# A lower bound from separate bonds, with squares for the couplings between them: two C–H σ bonds and one lone pair of malononitrile with its C3–H6 and C3–H7 bonds stretched to 1.65 Å

Malononitrile (C₃H₂N₂, SMILES N#CCC#N, with its heavy atoms numbered from the left), with its C3–H6 and C3–H7 bonds stretched from 1.10 to 1.65 Å. We keep 6 electrons in 5 atom-centred combinations of RHF/6-31G orbitals, and freeze the other 28. They are 1 = sp(C3→H6), 2 = s(H6), 3 = sp(C3→H7), 4 = s(H7), 5 = sp(N1). Only the Coulomb integrals (pp|qq) and the larger exchange integrals (pq|pq) are kept, and the mean field of the others is included in h. Off-diagonal elements of h that are smaller than 20 millihartree are dropped.

H = Σ h_pq E_pq + ½ Σ (pq|rs) (E_pq E_rs − δ_qr E_ps), where E_pq = a†_p↑ a_q↑ + a†_p↓ a_q↓. It is defined by these rounded integrals, in units of 10 millihartree, with h_pq = h_qp and (pq|rs) = (qp|rs) = (rs|pq). Any others are zero.
h11 = −217, h22 = −164, h33 = −217, h44 = −164, h55 = −205, h12 = −18, h13 = −5, h24 = −2, h34 = −18
(11|11) = 69, (11|22) = 37, (11|33) = 56, (11|44) = 28, (11|55) = 18, (22|22) = 70, (22|33) = 28, (22|44) = 19, (22|55) = 14, (33|33) = 69, (33|44) = 37, (33|55) = 18, (44|44) = 70, (44|55) = 14, (55|55) = 77
(13|13) = 5

Proved bounds are rounded outwards, the gaps between them come from the printed numbers, and a number after “at most” is rounded up. Means, estimates and other approximate numbers below are rounded one at a time, so a list of them can miss its exact total in the last digit, and one that shows as zero may just be small. The bounds and gains that are used to compare choices come from unrounded coefficients, so a proof with rounded ones can differ from them. Choices that are combined are tuned again together, so their gains do not simply add.

The aim is to bound the lowest energy E of 6 electrons from below, while solving nothing larger than two orbitals. Write E12 for E_pq with p = 1 and q = 2, n1 = E11, T12 = E12 + E21, d1 = n1 (n1 − 1)/2 for double occupation, and |X|² = X†X.

An exchange integral K = (pq|pq) contributes −½ K n_p n_q − 2K S_p·S_q + K P_pq to H, where S_p is the spin in orbital p and P_pq = (E_pq² + E_qp²)/2 moves a pair. Between fragments, count its first term as part of the Coulomb repulsion.

## Choosing the fragments

Keep together pairs of orbitals that form bonds in the Hartree–Fock state, and give each fragment the number of electrons that it has there, rounded:
A: orbitals 1 and 2, joined by h12 = −18, with two electrons
B: orbitals 3 and 4, joined by h34 = −18, with two electrons
C: orbital 5, with two electrons
Solving each bond in the mean field of the rest gives occupations near m = (1.1, 0.9, 1.1, 0.9, 2). The potential that these put on each orbital from the other fragments is (120.05, 75.9, 120.05, 75.9, 64.8). Measure each fragment's excess of electrons Q, and each bond's dipole D, from them:
QA = n1 + n2 − 2, QB = n3 + n4 − 2, QC = n5 − 2
DA = (n1 − n2)/2 − 0.1, DB = (n3 − n4)/2 − 0.1

Then, with the mean field's double counting as the constant,
H = −265.165 + HA + HB + HC + W − 5 T13 − 2 T24 − 10 S1·S3 + 5 P13
HA = −96.95 n1 − 88.1 n2 + 69 d1 + 70 d2 + 37 n1 n2 − 18 T12
HB = −96.95 n3 − 88.1 n4 + 69 d3 + 70 d4 + 37 n3 n4 − 18 T34
HC = −140.2 n5 + 77 d5
W = 32.125 QA QB + 16 QA QC + 17.25 QA DB + 16 QB QC + 17.25 QB DA + 4 QC DA + 4 QC DB + 16.5 DA DB

## A trial state

Each bond's lowest singlet comes from a 3 × 3 matrix. With the electrons created in the order of their orbitals, up before down, the fragments' states are close to
φA = 38|20⟩ + 50|↑↓⟩ − 50|↓↑⟩ + 27|02⟩, with ⟨HA⟩ ≈ −171.76 and ⟨DA²⟩ ≈ 0.29
φB = 38|20⟩ + 50|↑↓⟩ − 50|↓↑⟩ + 27|02⟩, with ⟨HB⟩ ≈ −171.76 and ⟨DB²⟩ ≈ 0.29
φC = |2⟩, with ⟨HC⟩ ≈ −203.40
From the unrounded means, their product Φ has an energy of about −812.08. Mixing in a little of what the couplings do to it, in amounts that are tuned numerically with the whole of H, gives
ψ = (1 − 0.12 DA DB + 0.06 E13 + 0.02 E24 + 0.06 E31 + 0.02 E42) Φ
and summing exactly over its determinants shows that E ≤ −812.49.

## A first bound

Each T lies between −2 and 2, so the hops between fragments contribute at least −14. Each P_pq − 2 S_p·S_q is at least −1, as its two parts act on different occupations, so the exchange contributes at least −5. W has only cross terms, and since 2xy ≥ −x² − y², it becomes a sum of squares once enough of each Q² and D² is added. What is added is subtracted from that fragment's Hamiltonian. The amounts are tuned numerically. A Q² costs nothing so long as the fragment still prefers its own number of electrons, but a D² costs its mean value, so the tuning keeps those small.

Completing squares exactly, with the last Q eliminated, confirms that
W + 33.2 QA² + 33.2 QB² + 12.6 DA² + 12.6 DB² ≥ 0.
Subtract from each fragment's Hamiltonian all the terms that were added for it to complete squares, and also μQ, with μ = −21, which changes nothing as the Q add up to zero. Its lowest levels with each number of electrons, rounded down, are then these.

| fragment | 0 | 1 | 2 | 3 | 4 |
| --- | --- | --- | --- | --- | --- |
| A | −174.93 | −168.28 | −175.94 | −167.93 | −174.03 |
| B | −174.93 | −168.28 | −175.94 | −167.93 | −174.03 |
| C | −42.00 | −161.20 | −203.40 | none | none |

Adding the lowest of each gives E ≥ −265.165 − 14 − 5 − 175.94 − 175.94 − 203.4 = −839.445.

The lower bound is at most 26.96 below the upper bound. Evaluating each nonnegative part in ψ shows where that slack lies.

| part | slack |
| --- | --- |
| the bound on the hops | 13.69 |
| the bound on the exchange | 5.01 |
| the quadratic form | 7.11 |
| fragment A, above its lowest level | 0.57 |
| fragment B, above its lowest level | 0.57 |
| fragment C, above its lowest level | 0.00 |
| rounding of the total and of the rows above | 0.01 |

## What to improve

The couplings lower the energy from Φ to ψ by only about 0.41, as they act at second order, while this bound pays for them at first order. The cure is to use squares whose large part gives zero on Φ.

For the hops, it may help to use each bond's bonding and antibonding orbitals, which are nearly full and nearly empty unless the bond is stretched. Name them after the bond, with a star for antibonding. Before normalizing, simple ones are
A = (1, 1) and A* = (1, −1) on orbitals 1 and 2, with ⟨nA*⟩ ≈ 0.09 in φA
B = (1, 1) and B* = (1, −1) on orbitals 3 and 4, with ⟨nB*⟩ ≈ 0.09 in φB
Between the normalized orbitals, the hops are
−3.5 T(A, B) − 1.5 T(A, B*) − 1.5 T(A*, B) − 3.5 T(A*, B*)

With the best coefficients, better squares would gain this much (computed, not proved).

| better squares for | gain |
| --- | --- |
| the hops as they stand | 6.96 |
| the hops in terms of bonding and antibonding orbitals | 11.24 |
| the exchange | 2.93 |
| the dipoles | 7.70 |

Combined with the exchange and the dipoles, the two ways of treating the hops would gain about 19.85 and 22.06 in all, when tuned together. Treat the hops in terms of bonding and antibonding orbitals, the exchange and the dipoles.

Besides rounding, two things can make a proof fall short: its tuning leaves safety margins, and it doesn't split a coupling between two fragments if either unrounded part would be under a fifth of it.

## Squares for the hops that Pauli's principle blocks

A hop τ T between two nearly full orbitals p and q can hardly act. Summing over spin, |α a_p† − τ a_q†|²/α = τ T_pq + α (2 − n_p) + (τ²/α)(2 − n_q), in which both new terms nearly vanish on Φ. Between two nearly empty orbitals, use |α a_p + τ a_q|²/α in the same way. With α tuned, and rounding up,
−3.5 T(A, B) + 3.5(2 − nA) + 3.5(2 − nB) ≥ 0
−3.5 T(A*, B*) + 3.56 nA* + 3.45 nB* ≥ 0

## Squares for the charge transfer

Let [Q > 0] and [Q < 0] project on too many and too few electrons in the fragment of orbital p. Removing an electron from p either starts from Q > 0 or ends at Q < 0, so, summing over spin,
|α a_p [Q > 0] + τ a_q|²/α + |α′ a_p† [Q < 0] − τ a_q†|²/α′ = τ T_pq + α n_p [Q > 0] + (τ²/α) n_q + α′ (2 − n_p) [Q < 0] + (τ²/α′)(2 − n_q).
The terms with α and α′ act only on ionized fragments, whose levels have room to come down. A hop's coefficient can be split into a part τ for each of its ends, to use the room in both fragments. With tuned values, and rounding up,
−0.5 T(A, B*) + 1.1 nA [QA > 0] + 0.23 nB* + 3.2(2 − nA) [QA < 0] + 0.08(2 − nB*) ≥ 0
−T(A, B*) + 5.9 nB* [QB > 0] + 0.17 nA + 2.1(2 − nB*) [QB < 0] + 0.48(2 − nA) ≥ 0
−T(A*, B) + 6.4 nA* [QA > 0] + 0.16 nB + 2.1(2 − nA*) [QA < 0] + 0.48(2 − nB) ≥ 0
−0.5 T(A*, B) + nB [QB > 0] + 0.25 nA* + 3.3(2 − nB) [QB < 0] + 0.08(2 − nA*) ≥ 0

## Squares for the exchange

The spin S_p of one orbital in a bond turns the bond's singlet into its triplet. So does the anti-Hermitian spin current S_pq − S_qp, where S_pq = ½ a_p† σ a_q with σ the Pauli matrices. A combination Y of the two annihilates the singlet if, apart from its sign, the current's coefficient is the covalent amplitude divided by the sum of the ionic ones. Rounding that gives
Y1 = S1 − 0.77(S12 − S21)
Y3 = S3 − 0.77(S34 − S43)

For a spin S_r in another fragment, summing over components, |α Y_p + ½ τ S_r|²/α = τ S_p·S_r + α |Y_p|² + (τ²/4α) S_r², and α can grow until an excited level of p's fragment comes down to its ground state. With tuned values, and rounding up,
−5 S1·S3 + 7.3|Y1|² + 0.86 S3² ≥ 0
−5 S1·S3 + 7.3|Y3|² + 0.86 S1² ≥ 0

Removing a pair from orbital p, with b_p = a_p↓ a_p↑, either starts from Q > 0 in its fragment or ends at Q < −1. With brackets for the projectors on these, and e_p = 1 − n_p + d_p for an empty orbital, the squares |α b_p [Q > 0] + τ b_q|²/α + |α′ b_p† [Q < −1] + τ b_q†|²/α′ give, after rounding up,
2 P13 + 5 d1 [QA > 0] + 0.8 d3 + 18 e1 [QA < −1] + 0.23 e3 ≥ 0
3 P13 + 6.9 d3 [QB > 0] + 1.31 d1 + 19 e3 [QB < −1] + 0.48 e1 ≥ 0

## Squares for the dispersion

Give half of each product of two dipoles to each of its bonds. The terms of W with a dipole are then Σ D V, where the fields are
VA = 17.25 QB + 4 QC + 8.25 DB
VB = 17.25 QA + 4 QC + 8.25 DA
D doesn't vanish on a bond's state φ, but the anti-Hermitian current E_pq − E_qp excites φ in nearly the same way. So R = D + y (E_pq − E_qp) nearly annihilates it, when y minimizes the length of Rφ:
RA = DA − 0.32(E12 − E21), with ⟨|RA|²⟩ ≈ 0.002 in φA
RB = DB − 0.32(E34 − E43), with ⟨|RB|²⟩ ≈ 0.002 in φB
The current drops out of the cross term of the square w |R + V/2w|² = w |R|² + D V + V²/4w, because it commutes with V. That replaces D V by −V²/4w, a polarization energy, and subtracts w |R|² from the bond's Hamiltonian. So w can grow until that brings one of the bond's other levels down to φ. Tuning all the coefficients together gives w = 21.9 for A and w = 21.7 for B. What is left of W is its terms with two Q, which we call W′.

## The improved bound

Completing squares exactly, with the last Q eliminated, confirms that
W′ − VA²/87.6 − VB²/86.8 + 22.6 QA² + 22.2 QB² + 1.2 QC² + 1.8 DA² + 1.8 DB² ≥ 0.
Subtract from each fragment's Hamiltonian all the terms that were added for it to complete squares, and also μQ, with μ = −22, which changes nothing as the Q add up to zero. Its lowest levels with each number of electrons, rounded down, are then these.

| fragment | 0 | 1 | 2 | 3 | 4 |
| --- | --- | --- | --- | --- | --- |
| A | −171.84 | −173.57 | −174.53 | −174.47 | −159.01 |
| B | −171.19 | −173.21 | −174.38 | −174.34 | −157.32 |
| C | −48.80 | −163.40 | −203.40 | none | none |

Adding the lowest of each gives E ≥ −265.165 − 174.53 − 174.38 − 203.4 = −817.475.

The lower bound is at most 4.99 below the upper bound. Evaluating each nonnegative part in ψ shows where that slack lies.

| part | slack |
| --- | --- |
| the squares for T(A, B) | 0.65 |
| the squares for T(A, B*) | 0.45 |
| the squares for T(A*, B) | 0.43 |
| the squares for T(A*, B*) | 0.60 |
| the squares for S1·S3 | 0.90 |
| the squares for P13 | 0.52 |
| the square with RA | 0.14 |
| the square with RB | 0.14 |
| the quadratic form | 0.61 |
| fragment A, above its lowest level | 0.26 |
| fragment B, above its lowest level | 0.27 |
| fragment C, above its lowest level | 0.00 |
| rounding of the total and of the rows above | 0.02 |

## Result

So, rounding outwards, −817.48 ≤ E ≤ −812.49 is proved for this Hamiltonian. The window is 4.99 wide (about 50 millihartree). Diagonalizing in floating point gives E ≈ −812.69, which isn't part of the proof.

# The same method for 8 electrons in 6 orbitals of the molecule OOC=CF

The molecule C₂H₃FO₂ (SMILES OOC=CF, with its heavy atoms numbered from the left). It lies in the xy plane. Bond lengths in Å: C3–C4 1.32; C4–F 1.34. We keep 8 electrons in 6 atom-centred combinations of RHF/6-31G orbitals, and freeze the other 32. They are 1 = sp(C4→F), 2 = sp(F→C4), 3 = p(F), 4 = pz(F), 5 = pz(C3), 6 = pz(C4). Only the Coulomb integrals (pp|qq) and the larger exchange integrals (pq|pq) are kept, and the mean field of the others is included in h.

H = Σ h_pq E_pq + ½ Σ (pq|rs) (E_pq E_rs − δ_qr E_ps), where E_pq = a†_p↑ a_q↑ + a†_p↓ a_q↓. It is defined by these rounded integrals, in units of 10 millihartree, with h_pq = h_qp and (pq|rs) = (qp|rs) = (rs|pq). Any others are zero.
h11 = −367, h22 = −577, h33 = −510, h44 = −514, h55 = −211, h66 = −304, h12 = −52, h45 = 2, h46 = −12, h56 = −16
(11|11) = 75, (11|22) = 55, (11|33) = 44, (11|44) = 44, (11|55) = 32, (11|66) = 60, (22|22) = 117, (22|33) = 88, (22|44) = 89, (22|55) = 23, (22|66) = 40, (33|33) = 89, (33|44) = 82, (33|55) = 22, (33|66) = 34, (44|44) = 92, (44|55) = 21, (44|66) = 34, (55|55) = 62, (55|66) = 33, (66|66) = 62
(16|16) = 6, (23|23) = 8, (24|24) = 8, (34|34) = 5

The aim is to bound the lowest energy E of 8 electrons from below, while solving nothing larger than two orbitals.

## Choosing the fragments

Keep together pairs of orbitals that form bonds in the Hartree–Fock state, and give each fragment the number of electrons that it has there, rounded:
A: orbitals 1 and 2, joined by h12 = −52, with two electrons
B: orbital 3, with two electrons
C: orbital 4, with two electrons
F: orbitals 5 and 6, joined by h56 = −16, with two electrons
Solving each bond in the mean field of the rest gives occupations near m = (0.7, 1.3, 2, 2, 1, 1). The potential that these put on each orbital from the other fragments is (265, 401, 355, 355.3, 138.3, 227.9). Measure each fragment's excess of electrons Q, and each bond's dipole D, from them:
QA = n1 + n2 − 2, QB = n3 − 2, QC = n4 − 2, QF = n5 + n6 − 2
DA = (n1 − n2)/2 + 0.3, DF = (n5 − n6)/2

Then, with the mean field's double counting as the constant,
H = −1246.8 + HA + HB + HC + HF + W + 2 T45 − 12 T46 − 12 S1·S6 + 6 P16 − 16 S2·S3 + 8 P23 − 16 S2·S4 + 8 P24 − 10 S3·S4 + 5 P34
HA = −102 n1 − 176 n2 + 75 d1 + 117 d2 + 55 n1 n2 − 52 T12
HB = −155 n3 + 89 d3
HC = −158.7 n4 + 92 d4
HF = −72.7 n5 − 76.1 n6 + 62 d5 + 62 d6 + 33 n5 n6 − 16 T56
W = 64 QA QB + 64.5 QA QC + 38 QA QF − 21 QA DF + 79.5 QB QC + 28 QB QF − 40 QB DA − 12 QB DF + 27.5 QC QF − 41 QC DA − 13 QC DF + 13 QF DA − 8 DA DF

## A trial state

Each bond's lowest singlet comes from a 3 × 3 matrix. With the electrons created in the order of their orbitals, up before down, the fragments' states are close to
φA = 22|20⟩ + 39|↑↓⟩ − 39|↓↑⟩ + 50|02⟩, with ⟨HA⟩ ≈ −317.35 and ⟨DA²⟩ ≈ 0.38
φB = |2⟩, with ⟨HB⟩ ≈ −221.00
φC = |2⟩, with ⟨HC⟩ ≈ −225.40
φF = 30|20⟩ + 50|↑↓⟩ − 50|↓↑⟩ + 35|02⟩, with ⟨HF⟩ ≈ −136.50 and ⟨DF²⟩ ≈ 0.30
From the unrounded means, their product Φ has an energy of about −2147.06. Mixing in a little of what the couplings do to it, in amounts that are tuned numerically with the whole of H, gives
ψ = (1 + 0.04 DA DF − 0.04 E54 + 0.18 E64) Φ
and summing exactly over its determinants shows that E ≤ −2150.00.

## A first bound

Each T lies between −2 and 2, so the hops between fragments contribute at least −28. Each P_pq − 2 S_p·S_q is at least −1, as its two parts act on different occupations, so the exchange contributes at least −27.

Completing squares exactly, with the last Q eliminated, confirms that
W + 50 QA² + 49.7 QB² + 50.8 QC² + 29.2 QF² + 23.9 DA² + 8.2 DF² ≥ 0.
Subtract from each fragment's Hamiltonian all the terms that were added for it to complete squares, and also μQ, with μ = −10, which changes nothing as the Q add up to zero. Its lowest levels with each number of electrons, rounded down, are then these.

| fragment | 0 | 1 | 2 | 3 | 4 |
| --- | --- | --- | --- | --- | --- |
| A | −222.16 | −267.08 | −326.92 | −311.88 | −326.16 |
| B | −218.80 | −214.70 | −221.00 | none | none |
| C | −223.20 | −219.50 | −225.40 | none | none |
| F | −136.80 | −131.75 | −139.14 | −132.55 | −138.40 |

Adding the lowest of each gives E ≥ −1246.8 − 28 − 27 − 326.92 − 221 − 225.4 − 139.14 = −2214.26.

The lower bound is at most 64.26 below the upper bound.

| part | slack |
| --- | --- |
| the bound on the hops | 22.43 |
| the bound on the exchange | 27.00 |
| the quadratic form | 13.65 |
| fragment A, above its lowest level | 0.41 |
| fragment B, above its lowest level | 0.00 |
| fragment C, above its lowest level | 0.26 |
| fragment F, above its lowest level | 0.50 |
| rounding of the total and of the rows above | 0.01 |

## What to improve

The couplings lower the energy from Φ to ψ by only about 2.94, as they act at second order, while this bound pays for them at first order.

For the hops, it may help to use each bond's bonding and antibonding orbitals, which are nearly full and nearly empty unless the bond is stretched. Before normalizing, simple ones are
A = (3, 4) and A* = (4, −3) on orbitals 1 and 2, with ⟨nA*⟩ ≈ 0.01 in φA
F = (1, 1) and F* = (1, −1) on orbitals 5 and 6, with ⟨nF*⟩ ≈ 0.09 in φF
Between the normalized orbitals, the hops are
−(10/√2) T(4, F) + (14/√2) T(4, F*)

With the best coefficients, better squares would gain this much (computed, not proved).

| better squares for | gain |
| --- | --- |
| the hops as they stand | 19.07 |
| the hops in terms of bonding and antibonding orbitals | 17.65 |
| the exchange | 24.21 |
| the dipoles | 11.57 |

Combined with the exchange and the dipoles, the two ways of treating the hops would gain about 58.82 and 57.44 in all, when tuned together. Treat the hops as they stand, the exchange and the dipoles.

## Squares for the charge transfer

With tuned values, and rounding up,
T45 + 1.9(2 − n4) [QC < 0] + 0.53(2 − n5) ≥ 0
T45 + 3.6 n5 [QF > 0] + 0.28 n4 + 8.4(2 − n5) [QF < 0] + 0.12(2 − n4) ≥ 0
−12 T46 + 26.9(2 − n4) [QC < 0] + 5.36(2 − n6) ≥ 0

## Squares for the exchange

The spin S_p of one orbital in a bond turns the bond's singlet into its triplet. So does the anti-Hermitian spin current S_pq − S_qp, where S_pq = ½ a_p† σ a_q with σ the Pauli matrices. A combination Y of the two annihilates the singlet if, apart from its sign, the current's coefficient is the covalent amplitude divided by the sum of the ionic ones. Rounding that gives
Y1 = S1 − 0.54(S12 − S21)
Y2 = S2 + 0.54(S12 − S21)
Y6 = S6 + 0.77(S56 − S65)

The spin of a filled or empty orbital gives zero on Φ as it is, so there Y_p = S_p. With tuned values, and rounding up,
−6 S1·S6 + 14|Y1|² + 0.65 S6² ≥ 0
−6 S1·S6 + 9.8|Y6|² + 0.92 S1² ≥ 0
−16 S2·S3 + 3.98|Y2|² + 16.1 S3² ≥ 0
−16 S2·S4 + 15.6|Y2|² + 4.11 S4² ≥ 0
−5 S3·S4 + 9.8 S3² + 0.64 S4² ≥ 0
−5 S3·S4 + 0.64 S4² + 9.8 S3² ≥ 0

Removing a pair from orbital p, with b_p = a_p↓ a_p↑, either starts from Q > 0 in its fragment or ends at Q < −1. With brackets for the projectors on these, and e_p = 1 − n_p + d_p for an empty orbital, the squares |α b_p [Q > 0] + τ b_q|²/α + |α′ b_p† [Q < −1] + τ b_q†|²/α′ give
6 P16 + 12.4 d6 [QF > 0] + 2.91 d1 + 92 e6 [QF < −1] + 0.4 e1 ≥ 0
8 P23 + 42 e3 [QB < −1] + 1.53 e2 ≥ 0
8 P24 + 19.4 e4 [QC < −1] + 3.3 e2 ≥ 0
3 P34 + 6.6 e3 [QB < −1] + 1.37 e4 ≥ 0
2 P34 + 0.91 e4 [QC < −1] + 4.4 e3 ≥ 0

## Squares for the dispersion

The terms of W with a dipole are then Σ D V, where the fields are
VA = −40 QB − 41 QC + 13 QF − 4 DF
VF = −21 QA − 12 QB − 13 QC − 4 DA
D doesn't vanish on a bond's state φ, but the anti-Hermitian current E_pq − E_qp excites φ in nearly the same way. So R = D + y (E_pq − E_qp) nearly annihilates it, when y minimizes the length of Rφ:
RA = DA − 0.41(E12 − E21), with ⟨|RA|²⟩ ≈ 0.003 in φA
RF = DF − 0.32(E56 − E65), with ⟨|RF|²⟩ ≈ 0.003 in φF
Tuning all the coefficients together gives w = 51 for A and w = 28.8 for F.

## The improved bound

Completing squares exactly, with the last Q eliminated, confirms that
W′ − VA²/204 − VF²/115.2 + 36.7 QA² + 44 QB² + 38.8 QC² + 7.8 QF² + 0.5 DA² + 0.7 DF² ≥ 0.
Subtract from each fragment's Hamiltonian all the terms that were added for it to complete squares, and also μQ, with μ = 5, which changes nothing as the Q add up to zero. Its lowest levels with each number of electrons, rounded down, are then these.

| fragment | 0 | 1 | 2 | 3 | 4 |
| --- | --- | --- | --- | --- | --- |
| A | −146.67 | −247.08 | −318.92 | −318.21 | −308.35 |
| B | −219.00 | −220.78 | −221.00 | none | none |
| C | −224.72 | −225.75 | −225.96 | none | none |
| F | −141.78 | −124.73 | −142.96 | −142.30 | −102.40 |

Adding the lowest of each gives E ≥ −1246.8 − 318.92 − 221 − 225.96 − 142.96 = −2155.64.

The lower bound is at most 5.64 below the upper bound.

| part | slack |
| --- | --- |
| the squares for T45 | 0.60 |
| the squares for T46 | 1.37 |
| the squares for S1·S6 | 0.75 |
| the squares for P16 | 0.76 |
| the squares for S2·S3 | 0.00 |
| the squares for P23 | 0.12 |
| the squares for S2·S4 | 0.14 |
| the squares for P24 | 0.26 |
| the squares for S3·S4 | 0.04 |
| the squares for P34 | 0.00 |
| the square with RA | 0.73 |
| the square with RF | 0.13 |
| the quadratic form | 0.45 |
| fragment A, above its lowest level | 0.07 |
| fragment B, above its lowest level | 0.00 |
| fragment C, above its lowest level | 0.01 |
| fragment F, above its lowest level | 0.20 |
| rounding of the total and of the rows above | 0.01 |

## Result

So −2155.64 ≤ E ≤ −2150.00 is proved for this Hamiltonian. The window is 5.64 wide (about 56 millihartree). Diagonalizing in floating point gives E ≈ −2150.54, which isn't part of the proof.